Proving Temple's hypothesis for ¹A₁, ³E and ¹E in He₃H⁵⁺ (regular tetrahedron, R = 0.8 bohr)

Two electrons move in the continuum around fixed nuclei: He(1), He(2), He(3) and H form a regular tetrahedron of edge R, where R = 0.8. In atomic units Ĥ = h₁ + h₂ + 1/r₁₂, with h = −∇²/2 − 2/r_He(1) − 2/r_He(2) − 2/r_He(3) − 1/r_H. Energies omit the nuclear repulsion, 3·2/0.8 + 3·4/0.8 = 22.5. The point group is C3v, with He(1) at (0.23, 0.40, −0.09), He(2) at (0.23, −0.40, −0.09), He(3) at (−0.46, 0, −0.09) and H at (0, 0, 0.56). In each of the sectors ¹A₁ (totally symmetric), ³E (transforming like x) and ¹E, the levels are E₀ ≤ E₁ ≤ …, with each multiplet counted once. How much repulsion must a bound on E₁ keep for Temple's inequality to bound E₀?

Bounds are rounded outwards (lower ones and ρ down, upper ones up). Gaps and widths come from the printed numbers, and the gaps are rounded up.

For a normalized ψ of K symmetrized correlated Gaussians, λ = ⟨Ĥ⟩ is an upper bound and r = (Ĥ − λ)ψ is the residual. If λ < ρ ≤ E₁, then (Ĥ − E₀)(Ĥ − ρ) ≥ 0, which gives Temple's E₀ ≥ λ − ‖r‖²/(ρ − λ). Even with half its kinetic energy, h is certified to stay above −11.7. So with T the electrons' kinetic energy and any s > 0, Ĥ + c ≥ (T + s)/2 for c = 23.4 + s/2. Dividing the product by Ĥ + c discounts the residual's short wavelengths, and gives the weighted bound E₀ ≥ λ − μ(ρ + c)/(ρ − λ) for a certified μ ≥ 2⟨r|(T + s)⁻¹|r⟩. Both norms are rounded up far enough to cover the rounding of λ.

The states of h below −1.29 are counted by the eigenvalues above 1 of its Birman–Schwinger kernel. Expanding that in 2024 Sturmians, with a bound on the rest, shows that eigenvalue number 30 is at most 0.945, so there are only 29: 10×a₁ + 9×e + a₂. Gaussian orbitals |i⟩ approximate those, and 2×a₁ + 2×e more, marked °, allow for correlation. Bounds on their residuals prove h ≥ Σ eᵢ|i⟩⟨i| − 1.29(1 − P), where P projects on all 35. These are the main ones used below, with their radius about the centre of charge, their mean inverse distance from each kind of centre (which shows where they sit) and their e:

orbital | √⟨r²⟩ | ⟨1/r_He(1)⟩ | ⟨1/r_H⟩ | e
1a₁ | 0.612 | 1.86 | 1.51 | −9.282
1e | 0.889 | 1.52 | 1.10 | −5.645
2a₁ | 1.00 | 1.12 | 1.62 | −4.932
3a₁ | 1.54 | 0.85 | 0.78 | −3.613
2e | 1.6 | 0.82 | 0.73 | −2.813
3e | 1.7 | 0.72 | 0.75 | −2.645
4e | 2.1 | 0.66 | 0.58 | −2.490
5a₁ | 2.2 | 0.58 | 0.70 | −2.335
5e | 3.1 | 0.45 | 0.42 | −1.571
8e | 3.3 | 0.41 | 0.42 | −1.494
10e° | 1.8 | 1.36 | 0.91 | −0.369
11e° | 1.9 | 1.11 | 1.10 | −0.345

Without repulsion a configuration has its bare energy, the sum of its e. A state with an electron outside P is only known to lie above −9.282 − 1.29 = −10.572, a ceiling on every bound from these orbitals. Bazley's projection restores part of the repulsion: by Cauchy–Schwarz, 1/r₁₂ is at least the operator that is (Q r₁₂ Q)⁻¹ on a set Q of configurations and 0 elsewhere, so that replacement lowers every level. A bound is set either by an eigenvalue of the matrix inside Q or by something left outside. Q starts from the lowest two configurations. Each later step adds the lowest one outside if that holds the bound down, and otherwise the one that gains most at that step. The first few give a certificate: with their bare energies D on a diagonal and a rounded matrix M ≥ Q r₁₂ Q, completing squares in D + M⁻¹ − x leaves as many negative ones as there are eigenvalues below x. That is done with the exact M⁻¹ and shown rounded, without terms under 0.0005, and rounding M and x can leave it a little below the table's row for the same configurations. The conclusions use each table's last row, and not these short certificates. Each table also shows how far below λ the two bounds on E₀ fall with that ρ, rounded up.

¹A₁ has 12·13/2 (a₁⊗a₁) + 11·12/2 (e⊗e) + 1·2/2 (a₂⊗a₂) = 145 configurations. With K = 128 (59 s), λ = −17.0160881, ‖r‖² = 0.166, s = 5, c = 25.9 and μ = 5.96×10⁻⁶.

added to Q | its bare energy | ρ set by | ρ | ρ − λ | Temple gap | weighted gap
nothing |  | 1a₁ 2a₁ | −14.214 | 2.8020881 | 0.0593 | 0.0000249
(1a₁)² | −9.282 − 9.282 = −18.564 | 1a₁ 2a₁ | −14.214 | 2.8020881 | 0.0593 | 0.0000249
1a₁ 2a₁ | −9.282 − 4.932 = −14.214 | Q's matrix | −13.206 | 3.8100881 | 0.0436 | 0.0000199
1a₁ 5a₁ | −9.282 − 2.335 = −11.617 | Q's matrix | −13.174 | 3.8420881 | 0.0433 | 0.0000198
1e 3e | −5.645 − 2.645 = −8.290 | Q's matrix | −13.162 | 3.8540881 | 0.0431 | 0.0000197
1e 11e° | −5.645 − 0.345 = −5.990 | Q's matrix | −13.153 | 3.8630881 | 0.0430 | 0.0000197
1e 8e | −5.645 − 1.494 = −7.139 | Q's matrix | −13.143 | 3.8730881 | 0.0429 | 0.0000197
all 145 |  | Q's matrix | −13.104 | 3.9120881 | 0.0425 | 0.0000195

Dropping the repulsion already gives ρ > λ. For the first three, with x = −13.176:

rows of M | rows of M⁻¹, to four decimals | diagonal of D + M⁻¹ − x
0.793  −0.018  −0.006 | 1.2616  0.0249  0.0068 | −4.1264
−0.018  0.993  −0.291 | 0.0249  1.0486  0.1401 | 0.0106
−0.006  −0.291  2.179 | 0.0068  0.1401  0.4777 | 2.0367

The quadratic form is about −4.126(v₁ − 0.006v₂ − 0.002v₃)² + 2.037(v₃ + 0.069v₂)² + 0.0011v₂². Outside Q nothing is below 1a₁ 3a₁ at −12.895, so E₁ ≥ −13.176, against the table's −13.174.

³E has 12·11 (a₁⊗e) + 11·10/2 (e⊗e) + 11·1 (e⊗a₂) = 198 configurations. With K = 128 (54 s), λ = −13.924876, ‖r‖² = 0.324, s = 5, c = 25.9 and μ = 4.64×10⁻⁵.

added to Q | its bare energy | ρ set by | ρ | ρ − λ | Temple gap | weighted gap
nothing |  | 1a₁ 2e | −12.095 | 1.829876 | 0.178 | 0.000351
1a₁ 1e | −9.282 − 5.645 = −14.927 | 1a₁ 2e | −12.095 | 1.829876 | 0.178 | 0.000351
1a₁ 2e | −9.282 − 2.813 = −12.095 | 1a₁ 3e | −11.927 | 1.997876 | 0.163 | 0.000325
1a₁ 3e | −9.282 − 2.645 = −11.927 | 1a₁ 4e | −11.772 | 2.152876 | 0.151 | 0.000305
1a₁ 4e | −9.282 − 2.490 = −11.772 | Q's matrix | −11.469 | 2.455876 | 0.132 | 0.000273
1a₁ 5e | −9.282 − 1.571 = −10.853 | Q's matrix | −11.453 | 2.471876 | 0.132 | 0.000272
1a₁ 10e° | −9.282 − 0.369 = −9.651 | Q's matrix | −11.437 | 2.487876 | 0.131 | 0.000270
all 198 |  | Q's matrix | −11.419 | 2.505876 | 0.130 | 0.000269

Dropping the repulsion already gives ρ > λ. For the first three, with x = −11.468:

rows of M | rows of M⁻¹, to four decimals | diagonal of D + M⁻¹ − x
1.126  −0.077  −0.029 | 0.8914  0.0428  0.0150 | −2.5676
−0.077  1.598  0.017 | 0.0428  0.6279  −0.0056 | 0.0009
−0.029  0.017  1.673 | 0.0150  −0.0056  0.5980 | 0.1390

The quadratic form is about −2.568(v₁ − 0.017v₂ − 0.006v₃)² + 0.139(v₃ − 0.039v₂)² + 0.0014v₂². Outside Q nothing is below 1a₁ 4e at −11.772, so E₁ ≥ −11.772.

¹E has 12·11 (a₁⊗e) + 11·12/2 (e⊗e) + 11·1 (e⊗a₂) = 209 configurations. With K = 128 (57 s), λ = −13.489459, ‖r‖² = 0.338, s = 5, c = 25.9 and μ = 6.06×10⁻⁵.

added to Q | its bare energy | ρ set by | ρ | ρ − λ | Temple gap | weighted gap
nothing |  | 1a₁ 2e | −12.095 | 1.394459 | 0.243 | 0.000600
1a₁ 1e | −9.282 − 5.645 = −14.927 | 1a₁ 2e | −12.095 | 1.394459 | 0.243 | 0.000600
1a₁ 2e | −9.282 − 2.813 = −12.095 | 1a₁ 3e | −11.927 | 1.562459 | 0.217 | 0.000542
1a₁ 3e | −9.282 − 2.645 = −11.927 | 1a₁ 4e | −11.772 | 1.717459 | 0.197 | 0.000499
1a₁ 4e | −9.282 − 2.490 = −11.772 | Q's matrix | −11.461 | 2.028459 | 0.167 | 0.000432
1a₁ 5e | −9.282 − 1.571 = −10.853 | Q's matrix | −11.444 | 2.045459 | 0.166 | 0.000429
1a₁ 10e° | −9.282 − 0.369 = −9.651 | Q's matrix | −11.426 | 2.063459 | 0.164 | 0.000426
all 209 |  | Q's matrix | −11.407 | 2.082459 | 0.163 | 0.000422

Dropping the repulsion already gives ρ > λ. For the first three, with x = −11.461:

rows of M | rows of M⁻¹, to four decimals | diagonal of D + M⁻¹ − x
0.859  −0.083  −0.038 | 1.1712  0.0610  0.0261 | −2.2948
−0.083  1.586  0.017 | 0.0610  0.6338  −0.0051 | −0.0002
−0.038  0.017  1.664 | 0.0261  −0.0051  0.6016 | 0.1356

The quadratic form is about −2.295(v₁ − 0.027v₂ − 0.011v₃)² + 0.136(v₃ − 0.032v₂)² + 0.0012v₂². Outside Q nothing is below 1a₁ 4e at −11.772, so E₁ ≥ −11.772.

Below, E₀ is enclosed by λ and the smallest gap. Separate Ritz calculations bound E₁ from above. The width of E₀'s enclosure is given relative to the ionization energy (the ion's ground energy, from a separate trial function, less this level's upper bound: −9.280 + 17.016 = 7.736 for ¹A₁, −9.280 + 13.924 = 4.644 for ³E, −9.280 + 13.489 = 4.209 for ¹E).

sector | leading configurations of E₀ → E₁ (uncertified) | E₀ | width | E₁ | E₁ − E₀
¹A₁ | (1a₁)² (99%) → 1a₁ 2a₁ (97%) | [−17.0161076, −17.0160881] | 0.00025% | [−13.104, −12.974] | [3.912, 4.043]
³E | 1a₁ 1e (over 99%) → 1a₁ 2e (94%) | [−13.925145, −13.924876] | 0.0058% | [−11.419, −11.393] | [2.505, 2.533]
¹E | 1a₁ 1e (97%) → 1a₁ 2e (93%) | [−13.489881, −13.489459] | 0.010% | [−11.407, −11.369] | [2.082, 2.121]

The second Ritz value of ψ's Gaussians, −12.909 in ¹A₁, −11.209 in ³E and −11.171 in ¹E, is above E₁ and would be a false ρ. The lowest triplet is ³E, as the same methods give ³A₁ ≥ −13.304 and at least −10.572 in every other sector.